Ground-state conditions on ⟨X⟩ for the transverse-field Ising ferromagnet on the PtS net, h = 1.2

Spins 1/2 with Pauli matrices X, Y, Z sit on the infinite PtS net (square-planar and tetrahedral sites). Its 3D cell has four sites (A1, A2, B1, B2), and B1(0,1,0) is B1 shifted by (0,1,0) cells. Each cell's eight bonds are equivalent, with J = −1: A1–B1, A1–B1(0,1,0), A1–B2, A1–B2(0,1,0), A2–B1, A2–B1(1,0,0), A2–B2(0,0,−1), A2–B2(1,0,−1).
H = Σ J ZᵢZⱼ − h Σ Xᵢ counts each bond once, with h = 1.2. Bound x(A), the mean of ⟨X⟩ over the A sites, from both sides, for every periodic state that has the least energy per site, e.

Bounds and ranges are rounded outwards (lower ends down, upper ends up). Widths and percentages come from the printed numbers.

Let z be the mean of ⟨ZZ⟩ over the bonds and x(A), x(B) those of ⟨X⟩ over each letter's sites. Then e = −2z − 0.6 x(A) − 0.6 x(B). A ground state is stationary, ⟨[H, O]⟩ = 0 for any local O. It is also stable, ⟨P†[H, P]⟩ ≥ 0, as no local operator P can lower its energy (Bratteli–Kishimoto–Robinson). Both conditions are linear in the state, so they survive averaging over symmetries.

Call A1 site 0 and its neighbours B1, B2, B1(0,1,0), B2(0,1,0) sites 1 to 4. Then
  [H, Z₀]/2i = 1.2 Y₀
  [H, Y₀]/2i = −1.2 Z₀ + X₀Z₁ + X₀Z₂ + X₀Z₃ + X₀Z₄
For P = aZ₀ + ibY₀, stability reads a²(1.2 x(A)) + 2ab(1.2) + b²(1.2 x(A) + 4z) ≥ 0 for all real a and b. So x(A) > 0 and, since |⟨ZZ⟩| ≤ 1, the determinant gives 1.2 x(A)² + 4x(A) ≥ 1.2. That alone proves x(A) ≥ 0.276.
Stationarity of Y₀Z₁, with equivalent strings merged, is
  x(A) + 1.2 ⟨Y₀Y₁⟩ − 1.2 z + ⟨X₀Z₁Z₂⟩ + ⟨X₀Z₁Z₃⟩ + ⟨X₀Z₁Z₄⟩ = 0.

Any state bounds e from above. These repeat a unit along the given cell vectors, perhaps with commuting or disjoint gates on top, so that interval arithmetic can evaluate them on the infinite lattice.
optimized unit | repeated by | e ≤
four unentangled spins | (1,0,0) (0,1,0) (0,0,1) | −2.18 + 10⁻⁶
four spins with 8 commuting gates exp(−iθSᶻSᶻ), one a bond, in local axes | (1,0,0) (0,1,0) (0,0,1) | −2.1813
one 16-site cluster | (2,0,0) (1,1,−1) (0,2,0) | −2.1808
one 16-site cluster joined by four 4-site gates | (2,0,0) (1,1,−1) (0,2,0) | −2.1813

The matrix ⟨P†Q⟩ over any list of operators is positive semidefinite in every state. A ground state averaged over symmetries keeps its energy, so entries can be equated under translations and 16 point operations, and many vanish or coincide by spin symmetries and time reversal. Optimizing over the remaining entries, or moments, is a semidefinite program, whose dual certificate is verified in interval arithmetic. Lists are centred on A1 and B1, with 1 included, and reach is the sum of an operator's sites' distances from the centre, in bonds. This positivity uses X, Y, Z to reach 2 (45+45); H's own bond strings to reach 5 (44+44); other Pauli strings on bonds to reach 1 (32+32); products of spins two steps apart to reach 2 (144+144). Stability uses X, Y, Z to reach 2 (45+45); bond strings to reach 1 (36+36). The equations come from those short products O of two listed operators whose commutator needs no new moment. Each row minimizes and maximizes x(A), and also e where no trial energy is assumed.
row | constraints | moments | equations | x(A) | width, of the possible 2 | e | seconds for x(A)
1 | positivity, and e at most the unentangled state's | 1188 | 0 | 0.257 to 0.361 | 5.2% | ≥ −2.1829 | 4
2 | positivity, and e at most the best trial state's | 1188 | 0 | 0.271 to 0.347 | 3.8% | ≥ −2.1829 | 4
3 | positivity and stationarity, with no trial state | 1188 | 22 | −0.971 to 0.971 | 97% | −2.1825 to 2.1825 | 3
4 | row 3, and stability for P on one site | 1188 | 22 | 0.299 to 0.865 | 28% | −2.1825 to −1.2265 | 4
5 | row 3, and stability for sums of one-site operators | 1261 | 48 | 0.300 to 0.819 | 26% | −2.1825 to −1.3461 | 5
6 | row 5, with bond strings in those sums | 1445 | 102 | 0.304 to 0.781 | 24% | −2.1824 to −1.4968 | 6
7 | row 6 without stationarity | 1445 | 0 | 0.304 to 0.795 | 25% | −2.1826 to −1.4677 | 7
8 | row 6, and e at most the best trial state's | 1445 | 102 | 0.304 to 0.313 | 0.45% | ≥ −2.1824 | 8
9 | row 8 with longer lists | 3274 | 151 | 0.304 to 0.309 | 0.25% | ≥ −2.1817 | 61

Row 9 takes X, Y, Z to reach 3 (117+117); three-spin products to reach 2 (162+162) for positivity. The trial energy alone (row 2) leaves a window of 0.076, stability and stationarity alone (row 6) leave 0.477, and together (row 8) they leave 0.009. With no wavefunction at all, the conditions prove e ≤ −1.4968, which is weaker than even the unentangled state.

The rows' certificates aren't printed. Row 9 gives the best lower bound on e, and a trial state the best upper one. So −2.1817 ≤ e ≤ −2.1813. Quantum Monte Carlo on 1024 sites at temperature 1/10 gives an uncertified −2.1819 ± 0.0004, which is 0.0002 below the lower bound, but within its error of it.
The result is 0.304 ≤ x(A) ≤ 0.309, from row 9. The unentangled state has 0.300, which is ruled out, and the best trial state has 0.305. Row 8 also bounds other symmetry-averaged means:
mean | proved range
z | 0.903 to 0.909
x(B) | 0.304 to 0.313
ZZ on A1–A1(0,1,0) (2 steps apart) | 0.900 to 0.907
ZZ on A1–A2 (2 steps apart) | 0.900 to 0.907
ZZ on A1–B1(1,0,0) (3 steps apart) | 0.898 to 0.908
ZZ on A1–B1(0,0,1) (3 steps apart) | 0.898 to 0.908

At other fields, row 6 needs no trial state to give:
h | x(A) | e | width of e's range, relative to its lower end
0.45 | 0.112 to 0.679 | −2.0254 to −0.7676 | 62%
0.7 | 0.175 to 0.711 | −2.0616 to −1.0233 | 50%
0.95 | 0.239 to 0.745 | −2.1138 to −1.2638 | 40%
1.45 | 0.370 to 0.814 | −2.2681 to −1.7269 | 24%
1.7 | 0.438 to 0.844 | −2.3714 to −1.9564 | 18%
2.2 | 0.578 to 0.893 | −2.6339 to −2.4177 | 8.2%